Density-matrix conditions for a seven-site cluster with 12 bonds in the attractive Hubbard model

The seven sites have one orbital each, and the 12 bonds are 1–2–…–7, 1–6, 1–7, 2–5, 3–6, 4–7 and 5–7. The Hamiltonian is H = −t Σ hᵢⱼ + U Σ nᵢ↑nᵢ↓, where hᵢⱼ = Σσ (c†ᵢσ cⱼσ + h.c.) hops along a bond. Here t = −1 and U = −4, so energies are in units of |t|.

We bound E₀, the lowest energy of this finite lattice model with nine electrons and any spin, by minimizing ⟨H⟩ under conditions that every two-electron density matrix obeys. The dual solutions are verified in interval arithmetic.

Bounds are rounded outwards (lower ones down, upper ones up, after a tiny safety margin that can shift even round values). Gaps, gains and their percentages come from the printed numbers.

The one-electron levels are −2.732, −1.737, −0.468, 0, 0.702, 0.732 and 3.503, so nine free electrons leave an open shell, with one in the orbital at 0.702. The best determinant found gives E₀ ≤ −21.464 and a Lanczos vector of spin 1/2 over 735 determinants gives E₀ ≤ −22.089, a correlation energy of 0.625.

Averaged over spin rotations and the symmetry (1↔4, 2↔3, 5↔6), the one- and two-electron density matrices have 353 distinct entries, which fix ⟨H⟩ and are tied by ⟨Σnᵢ⟩ = 9 and ⟨c†c(Σnᵢ − 9)⟩ = 0. Condition D asks for ⟨A†A⟩ ≥ 0 for every combination A of products cc, which gives blocks of 28 singlet and 21 triplet pairs. Alone, it lets all 36 electron pairs take the ground state of two electrons with the one-body terms divided by 8. That energy is at least −4.0529 for a singlet and −0.5586 for a triplet, so E₀ ≥ 36×(−4.0529) = −145.9044. This puts 2.34 electrons in one orbital.

Q does the same for c†c†, and G for c†c less a constant, with 49 charge and 49 spin operators. T1 and T2 ask for ⟨A†A + AA†⟩ ≥ 0 with A made of ccc or of c†cc, in which three-electron terms cancel; T2 has 343 spin-½ and 147 spin-3/2 operators. Symmetry splits the blocks further.

conditions | largest block | seconds | E₀ ≥ | gap/correlation energy
DQ | 16 | 0.1 | −49.815 | 4436%
DG | 25 | 0.2 | −23.426 | 214%
DQG | 25 | 0.3 | −23.269 | 189%
DQG + T1 | 56 | 0.6 | −23.211 | 180%
DQG + T2 terms within a bond | 40 | 0.3 | −23.269 | 189%
DQG + T2 terms on any two sites | 67 | 0.5 | −23.235 | 183%
DQG + T1 + T2 | 172 | 4.8 | −23.093 | 161%
DQG at Sᶻ = ½, without the spin average | 49 | 2.3 | −22.460 | 59%

The optima found violate the missing conditions by these lowest eigenvalues, for A with a unit vector of coefficients over distinct products of spin orbitals.

optimum | Q (singlet, triplet) | G (charge, spin) | T1 (spin ½, 3/2) | T2 (spin ½, 3/2)
D | −1.2, −1.2 | −7.8, −8.2 | −2.1, −2.0 | −8.2, −8.2
DQ | imposed | −1.4, −1.7 | −0.41, −0.39 | −1.7, −1.7
DG | −0.14, −0.070 | imposed | −0.10, −0.057 | −0.15, −0.10
DQG | imposed | imposed | −0.073, −0.067 | −0.051, −0.033
DQG + T1 | imposed | imposed | imposed | −0.033, −0.027

A most violated T2 operator at the DQG optimum has 7%, 59% and 34% of its weight on one, two and three sites. Of the 0.176 that T1 and T2 gain together, T1 alone brings 33% and T2 within bonds 0%. Taking one block out of DQG lowers its unrounded bound by 26.135 for G's spin block, 0.071 for G's charge block, 0.030 for Q's singlets, 0.009 for D's singlets and 0.006 for Q's triplets, and by under 0.001 for D's triplets. Some of the uncertified optimal moments compare with the symmetry-averaged trial state's as follows.

moment | DQ | DQG | all five | trial state
⟨n₁⟩ | 1.276 | 1.198 | 1.184 | 1.352
⟨n₂⟩ | 1.285 | 1.161 | 1.236 | 1.013
⟨n₅⟩ | 1.291 | 1.521 | 1.434 | 1.566
⟨n₇⟩ | 1.297 | 1.238 | 1.292 | 1.137
⟨n₁↑n₁↓⟩ | 1.692 | 0.511 | 0.507 | 0.493
⟨n₂↑n₂↓⟩ | 1.688 | 0.508 | 0.547 | 0.404
⟨n₅↑n₅↓⟩ | 1.665 | 0.670 | 0.621 | 0.655
⟨n₇↑n₇↓⟩ | 1.655 | 0.503 | 0.533 | 0.406
⟨h₁₂⟩ | −0.215 | −0.656 | −0.615 | −0.590
⟨h₁₆⟩ | −0.242 | −0.744 | −0.737 | −0.795
⟨h₁₇⟩ | −0.246 | −0.672 | −0.637 | −0.733
⟨h₂₃⟩ | −0.203 | −0.808 | −0.753 | −1.055
⟨h₂₅⟩ | −0.209 | −0.325 | −0.359 | −0.245
⟨S₁·S₂⟩ | −0.013 | −0.031 | −0.030 | −0.021
⟨S₁·S₆⟩ | −0.015 | −0.040 | −0.040 | −0.035
⟨S₁·S₇⟩ | −0.016 | −0.032 | −0.033 | −0.031
⟨S₂·S₃⟩ | −0.012 | −0.043 | −0.042 | −0.061
natural occupation 4 | 1.296 | 1.655 | 1.613 | 1.681
natural occupation 5 | 1.186 | 0.781 | 0.933 | 0.950
natural occupation 6 | 1.154 | 0.780 | 0.836 | 0.439

As the electron number N varies, the first three rungs give these lower bounds.

N | best determinant | trial spin | E₀ ≤ | DQ | DG | DQG | last gap/correlation energy
5 | −13.289 | 1/2 | −14.134 | −41.813 | −15.228 | −15.196 | 126%
6 | −16.274 | 0 | −17.213 | −61.385 | −17.576 | −17.542 | 35%
7 | −17.548 | 1/2 | −18.377 | −84.001 | −19.668 | −19.609 | 149%
8 | −20.450 | 0 | −21.271 | −65.279 | −21.637 | −21.536 | 32%
9 | −21.464 | 1/2 | −22.089 | −49.815 | −23.426 | −23.269 | 189%
10 | −24.050 | 0 | −24.808 | −38.291 | −25.074 | −24.906 | 13%
11 | −24.936 | 1/2 | −25.461 | −31.074 | −26.626 | −26.095 | 121%